Ground-state bootstrap of three coupled Kerr oscillators with one-photon driving

Bosonic modes a, b and c have, with no cut-off on the number of quanta,
  H = a†²a² − 3a†a − (a† + a) + b†²b² − 3b†b − (b† + b) + c†²c² − 3c†c − (c† + c) + 0.25(a†b + b†a) + 0.25(a†c + c†a).
Bound its lowest eigenvalue E₀ on both sides.

Bounds, including derived ones, are rounded outwards (lower ones down, upper ones up). Widths and growth factors come from the printed numbers.

Means are taken in a ground state, averaged over (b, c) → (c, b) and complex conjugation, so they are real. The equations of motion are
  [a, H] = 2a†a² − 3a + 0.25b + 0.25c − 1
  [b, H] = 2b†b² + 0.25a − 3b − 1
  [c, H] = 2c†c² + 0.25a − 3c − 1
Stationarity, ⟨[O, H]⟩ = 0, gives
  O = a: 2⟨a†a²⟩ − 3⟨a⟩ + 0.25⟨b⟩ + 0.25⟨c⟩ − 1 = 0
  O = b: 2⟨b†b²⟩ + 0.25⟨a⟩ − 3⟨b⟩ − 1 = 0
  O = a²: 4⟨a†a³⟩ − 4⟨a²⟩ + 0.5⟨ab⟩ + 0.5⟨ac⟩ − 2⟨a⟩ = 0
  O = a†b: −2⟨a†b†a²⟩ + 2⟨b†²ab⟩ + 0.25⟨a†a⟩ − 0.25⟨b†b⟩ − 0.25⟨c†b⟩ − ⟨a⟩ + ⟨b⟩ = 0
  O = ab: 2⟨a†a²b⟩ + 2⟨b†ab²⟩ + 0.25⟨a²⟩ − 6⟨ab⟩ + 0.25⟨b²⟩ + 0.25⟨bc⟩ − ⟨a⟩ − ⟨b⟩ = 0
No operator lowers the ground energy, so ⟨O†[H, O]⟩ ≥ 0:
  O = a: −2⟨a†²a²⟩ + 3⟨a†a⟩ − 0.25⟨b†a⟩ − 0.25⟨c†a⟩ + ⟨a⟩ ≥ 0
  O = a†: 2⟨a†²a²⟩ + ⟨a†a⟩ + 0.25⟨b†a⟩ + 0.25⟨c†a⟩ − ⟨a⟩ − 3 ≥ 0
  O = b: −2⟨b†²b²⟩ − 0.25⟨b†a⟩ + 3⟨b†b⟩ + ⟨b⟩ ≥ 0
  O = b†: 2⟨b†²b²⟩ + 0.25⟨b†a⟩ + ⟨b†b⟩ − ⟨b⟩ − 3 ≥ 0
  O = a†a: −0.25⟨b†a⟩ − 0.25⟨c†a⟩ + ⟨a⟩ ≥ 0
  O = a†b: 2⟨a†²b†a²b⟩ − 2⟨a†b†²ab²⟩ − 0.25⟨a†b†a²⟩ + 4⟨a†b†ab⟩ + 0.25⟨b†²ab⟩ + 0.25⟨b†c†ab⟩ − 2⟨b†²b²⟩ + ⟨a†ab⟩ − ⟨b†ab⟩ − 0.25⟨b†a⟩ + ⟨b⟩ ≥ 0

By themselves, squares O†O with O above degree 2 add nothing, since their leading terms can't cancel. They count in the rows that impose both ⟨O†O⟩ ≥ 0 and ⟨O†[H, O]⟩ ≥ 0. The table has the least and greatest ⟨H⟩ that the constraints allow, for all O up to a degree, from exactly checked semidefinite duals. The width between them is relative to 3.85, the best upper bound's gain over the best coherent state, whose energy is about −12.764.

constraints | free moments | lower | upper | width | seconds
squares only | 64 | −16.674 | none | — | 0.1
both, degree 2 | 110 | −16.665 | −10.60 | 1.6 | 0.6
both, degree 3 | 410 | −16.6122 | −16.37 | 0.063 | 54

A trial state with 18 oscillator states a mode gives E₀ ≤ −16.6095. With constraints left out at degree 3, each bound's distance from the opposite end of the best interval, [−16.6122, −16.6095], grows by the factor in brackets:

restriction | lower | upper
O above degree 2 only annihilates | −16.637 (×10) | −10.93 (×23)
O above degree 2 has at most one creation operator | −16.629 (×7.2) | −11.42 (×21)
no O above degree 2 mixes modes | −16.6196 (×3.7) | −15.66 (×3.9)
⟨O†[H, O]⟩ ≥ 0 only to degree 2, stationarity kept | −16.621 (×4.3) | −11.75 (×20)
⟨O†O⟩ only to degree 2 | −16.631 (×8.0) | −16.11 (×2.1)

With ⟨H⟩ at most the trial state's energy, the constraints bound other means, beside uncertified values.

mean of | certified at degree 3 | an optimum with squares only
a†a | [2.082, 2.123] | 2.11
b†b | [2.1856, 2.1950] | 2.19
a†²a² | [2.53, 2.67] | 2.59
a† + a | [1.914, 2.003] | 1.93
a†² + a² | [0.764, 0.814] | 0.57
a†b + b†a | [1.84, 1.96] | 1.77
a†b† + ab | [2.81, 2.93] | 2.90
a†b†ab | [4.630, 4.723] | 4.70

The best coherent state, rounded to a = 1.3, b = 1.3 and c = 1.3, gives E₀ ≤ −12.751. On the Fock states |2, 1, 2⟩, |2, 2, 1⟩, |2, 2, 2⟩, |2, 2, 3⟩, |2, 3, 2⟩,
  H = [−11, 0, −√2, 0, 0; 0, −11, −√2, 0, 0; −√2, −√2, −12, −√3, −√3; 0, 0, −√3, −11, 0; 0, 0, −√3, 0, −11],
and the vector (0.38, 0.38, 1, 0.47, 0.47) gives E₀ ≤ −14.7. The ratio ⟨a†²a²⟩/⟨a†a⟩² is in [0.561, 0.616], so the number distribution is narrower than Poisson's.